Counting the levels of a Coulomb potential with a Gaussian core

In the continuum in three dimensions, H = −½∇² + V(r) in atomic units, with V(r) = −1/r + 0.5e^(−r²). For E = −0.008, −0.014 and −0.03, limit the number N(ℓ) of levels below E with angular momentum ℓ, and the total Σ(2ℓ + 1)N(ℓ).

Limits and their constants are rounded outwards to the digits shown (lower ones down, upper ones up), before being turned into whole counts; bounds on q may have an extra margin. The tables' limits and the percentages come from the printed numbers.

In t = ln r, N(ℓ) counts the levels of −d²/dt² − q below −λ², where λ = ℓ + ½ and q = r²(E − V)/0.5. At E = −0.008, q = 2r − 0.016r² − r²e^(−r²), which peaks at r ≈ 62 and vanishes at 125. As q ≤ 62.51 ≤ 8.5², only ℓ ≤ 7 can count (Hardy). Each nodal interval needs its own share of ∫q₊^p dt, where q₊ = max(q, 0) (Bargmann for p = 1, otherwise Glaser–Martin–Grosse–Thirring):
∫q₊ dt ≈ 124.50, times 1/2, gives N ≤ 62.26/λ
∫q₊² dt ≈ 5206.7, times 3/16, gives N ≤ 976.3/λ³
∫q₊⁴ dt ≈ 1.3951×10⁷, times 945/8192, gives N ≤ 1610000/λ⁷
∫√q₊ dt ≈ 24.610, times 2/π, gives N ≤ 15.67, as V is monotonic (Calogero–Cohn)
Solvable wells in t, with y ∝ r^b, give both limits. Morse's c + A(2y − y²) has ⌈(√A − √(λ² − c))/|b| − ½⌉ levels. A negative count means none. Interval arithmetic proves:
(a) Aimed at ℓ = 0, y = r/62 allows q ≥ −0.37 + 62(2y − y²), so N ≥ ⌈7.374 − √(λ² + 0.37)⌉.
(b) Aimed at ℓ = 5, y = r/62 allows q ≤ 1.99 + 61(2y − y²), so N ≤ ⌈7.311 − √(λ² − 1.99)⌉ for λ² > 1.99.
(c) Aimed at ℓ = 0, y = r/68 allows q ≤ 69(2y − y²), so N ≤ ⌈7.807 − λ⌉.
The table has the three integral limits that depend on λ, which are to be rounded down, and the lettered ones, which are to be rounded up. Then come the range that all the limits prove, Calogero and Cohn's included, and the true N from a validated node count.
ℓ | p=1 | p=2 | p=4 | (a) | (b) | (c) | proved | N
0 | 124.6 | 7820 | 207000000 | 6.58 | none | 7.31 | 7–8 | 7
1 | 41.6 | 290 | 94300 | 5.75 | 6.81 | 6.31 | 6–7 | 6
2 | 24.91 | 62.5 | 2640 | 4.80 | 5.25 | 5.31 | 5–6 | 5
3 | 17.8 | 22.8 | 251 | 3.82 | 4.11 | 4.31 | 4–5 | 4
4 | 13.9 | 10.8 | 43.1 | 2.83 | 3.04 | 3.31 | 3–4 | 3
5 | 11.4 | 5.87 | 10.6 | 1.84 | 1.995 | 2.31 | 2 | 2
6 | 9.58 | 3.56 | 3.29 | 0.84 | 0.97 | 1.31 | 1 | 1
7 | 8.31 | 2.32 | 1.21 | −0.16 | −0.05 | 0.31 | 0 | 0
The total, 140, is bracketed by 7 + 18 + 25 + 28 + 27 + 22 + 13 = 140 and 8 + 21 + 30 + 35 + 36 + 22 + 13 = 165. For ℓ ≤ 7, Bargmann alone allows 961, and all the integrals 439. Numerically, as λ rises from ½, N drops at λ ≈ 1.366, 2.404, 3.406, 4.406, 5.406, 6.406 and 7.406. These have Σλ ≈ 30.800 and Σλ³ ≈ 968.57, which are 49% and 99% of their Lieb–Thirring limits, 62.26 and 976.3.

At E = −0.014, q = 2r − 0.028r² − r²e^(−r²), which peaks at r ≈ 36 and vanishes at 71.4. As q ≤ 35.72 ≤ 6.5², only ℓ ≤ 5 can count. The integrals are about 70.929, 1699.1, 1487500 and 18.547, so N ≤ 35.47/λ, 318.6/λ³, 171600/λ⁷ and 11.81.
(a) Aimed at ℓ = 4, y = r/36 allows q ≥ −1.41 + 37(2y − y²), so N ≥ ⌈5.582 − √(λ² + 1.41)⌉.
(b) Aimed at ℓ = 0, y = r/33 allows q ≥ −0.43 + 34(2y − y²), so N ≥ ⌈5.330 − √(λ² + 0.43)⌉.
(c) Aimed at ℓ = 0, y = r/36 allows q ≤ 36(2y − y²), so N ≤ ⌈5.500 − λ⌉.
ℓ | p=1 | p=2 | p=4 | (a) | (b) | (c) | proved | N
0 | 70.94 | 2550 | 22000000 | 4.29 | 4.50 | 5.00 | 5 | 5
1 | 23.7 | 94.4 | 10100 | 3.66 | 3.69 | 4.00 | 4 | 4
2 | 14.2 | 20.4 | 282 | 2.81 | 2.74 | 3.00 | 3 | 3
3 | 10.2 | 7.44 | 26.7 | 1.88 | 1.76 | 2.00 | 2 | 2
4 | 7.89 | 3.50 | 4.60 | 0.92 | 0.78 | 1.00 | 1 | 1
5 | 6.45 | 1.92 | 1.13 | −0.05 | −0.21 | 0.00 | 0 | 0
The total is exactly 5 + 12 + 15 + 14 + 9 = 55.

At E = −0.03, q = 2r − 0.06r² − r²e^(−r²), which peaks at r ≈ 17 and vanishes at 33.3. As q ≤ 16.67 ≤ 4.5², only ℓ ≤ 3 can count. The integrals are about 32.833, 368.78, 70531 and 12.597, so N ≤ 16.42/λ, 69.15/λ³, 8137/λ⁷ and 8.02.
(a) Aimed at ℓ = 2, y = r/17 allows q ≥ −1.52 + 18(2y − y²), so N ≥ ⌈3.742 − √(λ² + 1.52)⌉.
(b) Aimed at ℓ = 0, y = r/15 allows q ≥ −0.5 + 16(2y − y²), so N ≥ ⌈3.500 − √(λ² + 0.5)⌉.
(c) Aimed at ℓ = 0, y = r/17 allows q ≤ 17(2y − y²), so N ≤ ⌈3.624 − λ⌉.
ℓ | p=1 | p=2 | p=4 | (a) | (b) | (c) | proved | N
0 | 32.9 | 554 | 1050000 | 2.41 | 2.63 | 3.13 | 3–4 | 3
1 | 10.95 | 20.5 | 477 | 1.80 | 1.84 | 2.13 | 2–3 | 3
2 | 6.57 | 4.43 | 13.4 | 0.95 | 0.90 | 1.13 | 1–2 | 2
3 | 4.70 | 1.62 | 1.27 | 0.03 | −0.08 | 0.13 | 1 | 1
The total, 29, is bracketed by 3 + 6 + 5 + 7 = 21 and 4 + 9 + 10 + 7 = 30.

Where the rounded working above lands on a short decimal, the bound is taken one unit further out, to allow for the digits not shown.